Consistent marginals for the spin-(½, 3/2) XXZ chain

Each cell n ∈ ℤ has spins aₙ and bₙ of lengths ½ and 3/2 (ħ = 1), and

H = Σₙ [aˣₙbˣₙ + aʸₙbʸₙ + bˣₙaˣₙ₊₁ + bʸₙaʸₙ₊₁ + 0.5 (aᶻₙbᶻₙ + bᶻₙaᶻₙ₊₁)].

Bound the ground-state energy per cell, e, by requiring a cluster's density matrix to look translation invariant.

Gaps and percentages come from the printed, rounded numbers, unless stated otherwise.

On the consecutive sites b₁, a₂, b₂, a₃, b₃ (written b₁…b₃), sharing each term equally among its copies gives

K = (1/2) (aˣ₂bˣ₂ + aʸ₂bʸ₂ + aˣ₃bˣ₃ + aʸ₃bʸ₃ + bˣ₁aˣ₂ + bʸ₁aʸ₂ + bˣ₂aˣ₃ + bʸ₂aʸ₃) + (1/4) (aᶻ₂bᶻ₂ + aᶻ₃bᶻ₃ + bᶻ₁aᶻ₂ + bᶻ₂aᶻ₃),

whose translates add up to H. The lowest sectors of K begin at −1.830724 for total Sᶻ = ±½ (46 states), −1.784 for ±3/2 (38) and −1.683 for ±5/2 (25). So e ≥ −1.83073 (bounds are verified and rounded outwards). Averaged over translations, the true state has the same reduced density matrix (marginal) on b₁a₂b₂ and b₂a₃b₃, and minimizing ⟨K⟩ under that condition raises the bound to −1.82638. To see what matters, each row below requires one more operator to have the same mean on all its copies in the cluster. Each was picked for its gain and simplicity, from up to 13 tried at that step. Any last rows that gained almost nothing are left out.

operator | copies' means in the previous optimal density matrix | e ≥ | part of the full gain so far | lost if only this row is dropped (from unrounded values)
aˣₙbˣₙ + aʸₙbʸₙ | −0.823, −0.866 | −1.82841 | 53% | 3%
(bᶻₙ)² | 0.57, 0.67, 0.59 | −1.82704 | 85% | 32%
bˣₙaˣₙ₊₁ + bʸₙaʸₙ₊₁ | −0.846, −0.836 | −1.82677 | 91% | 1%
{aₙ₊₁·bₙ, bₙ·bₙ₊₁} (anticommutator) | −4.340, −4.328 | −1.82675 | 91% | 2%
{bₙ·bₙ₊₁, bₙ₊₁·aₙ₊₁} (anticommutator) | −4.324, −4.343 | −1.82670 | 93% | 2%
bᶻₙaᶻₙ₊₁(bᶻₙ₊₁)² | −0.029, −0.033 | −1.82667 | 93% | 0.7%

The multipliers of these conditions add terms that cancel between translates. Rounded, they give the certificate

K′ = 0.57 (aˣ₂bˣ₂ + aʸ₂bʸ₂) + 0.43 (aˣ₃bˣ₃ + aʸ₃bʸ₃) + 0.47 (bˣ₁aˣ₂ + bʸ₁aʸ₂) + 0.53 (bˣ₂aˣ₃ + bʸ₂aʸ₃) + 0.25 aᶻ₂bᶻ₂ + 0.25 aᶻ₃bᶻ₃ + 0.25 bᶻ₁aᶻ₂ + 0.25 bᶻ₂aᶻ₃ − 0.02 (bᶻ₁)² + 0.04 (bᶻ₂)² − 0.02 (bᶻ₃)² − 0.01 {a₂·b₁, b₁·b₂} + 0.01 {a₃·b₂, b₂·b₃} + 0.01 {b₁·b₂, b₂·a₂} − 0.01 {b₂·b₃, b₃·a₃} + 0.02 bᶻ₁aᶻ₂(bᶻ₂)² − 0.02 bᶻ₂aᶻ₃(bᶻ₃)².

The lowest sectors of K′ begin at −1.82677 for total Sᶻ = ±½, −1.794 for ±3/2 and −1.715 for ±5/2. So e ≥ −1.82677. The last row's −1.82667 uses the multipliers before rounding, and the full −1.82638 uses all the conditions, in separate certificates.

Matrix-product states of bond dimension χ give e ≤ −1.784 (χ = 2), −1.795 (χ = 4), −1.796 (χ = 8) and −1.797 (χ = 16 to 32). The best product state found has −1.500, so the correlation energy is about 0.297. The table's three lower bounds impose no condition, equal means for the terms of H, and equal marginals. The gap from the third to −1.797 is given relative to the correlation energy.

best cluster tried of each length | states | no condition | terms of H | marginals | gap | time
b₁a₂b₂ | 32 | −1.862 | −1.862 | −1.862 | 22% | 0.06 s
a₁…b₂ | 64 | −1.931 | −1.862 | −1.862 | 22% | 0.09 s
b₁…b₃ | 256 | −1.83073 | −1.827 | −1.82638 | 9.9% | 0.3 s
a₁…b₃ | 512 | −1.880 | −1.82634 | −1.824 | 9.1% | 0.5 s
a₁…a₄ | 1024 | −1.908 | −1.821 | −1.818 | 7.1% | 4 s

Hence −1.818 ≤ e ≤ −1.797. The lower bound comes from the marginals on a₁…a₄, by a separate certificate that is not printed. On a₁…a₄, operators outside H close 13% of the gap left at −1.821.

uncertified mean | optimum on 5 spins | on 7 | trial state
aˣₙbˣₙ + aʸₙbʸₙ | −0.842 | −0.838 | −0.824
bˣₙaˣₙ₊₁ + bʸₙaʸₙ₊₁ | −0.842 | −0.838 | −0.824
aᶻₙbᶻₙ | −0.143 | −0.141 | −0.148
bᶻₙaᶻₙ₊₁ | −0.143 | −0.141 | −0.148
(bᶻₙ)² | 0.633 | 0.642 | 0.684
{aₙ₊₁·bₙ, bₙ·bₙ₊₁} | −4.333 | −4.249 | −4.159
{bₙ·bₙ₊₁, bₙ₊₁·aₙ₊₁} | −4.333 | −4.249 | −4.159
bᶻₙaᶻₙ₊₁(bᶻₙ₊₁)² | −0.030 | −0.029 | −0.061

The optimum has entropy 1.00 bits on b₁…b₃ but 1.88 on b₁a₂b₂, a drop that no translation-invariant state can have. On a₁…a₄ the drop is 0.90 bits.

With coefficient g on O = aᶻₙbᶻₙ + bᶻₙaᶻₙ₊₁, equal marginals within a₁…b₃ and freshly optimized trial states with χ ≤ 16 give:

g | e ≥ | e ≤ | product state | gap | ⟨O⟩ at the optimum | in the trial state
0.25 | −1.757 | −1.726 | −1.500 | 14% | −0.261 | −0.265
0.5 | −1.824 | −1.797 | −1.500 | 9.1% | −0.278 | −0.296
0.75 | −1.896 | −1.875 | −1.500 | 5.6% | −0.295 | −0.335
1 | −1.9716 | −1.9672 | −1.5000 | 0.94% | −0.657 | −0.468
1.5 | −2.57541 | −2.57444 | −2.25000 | 0.30% | −1.294 | −1.297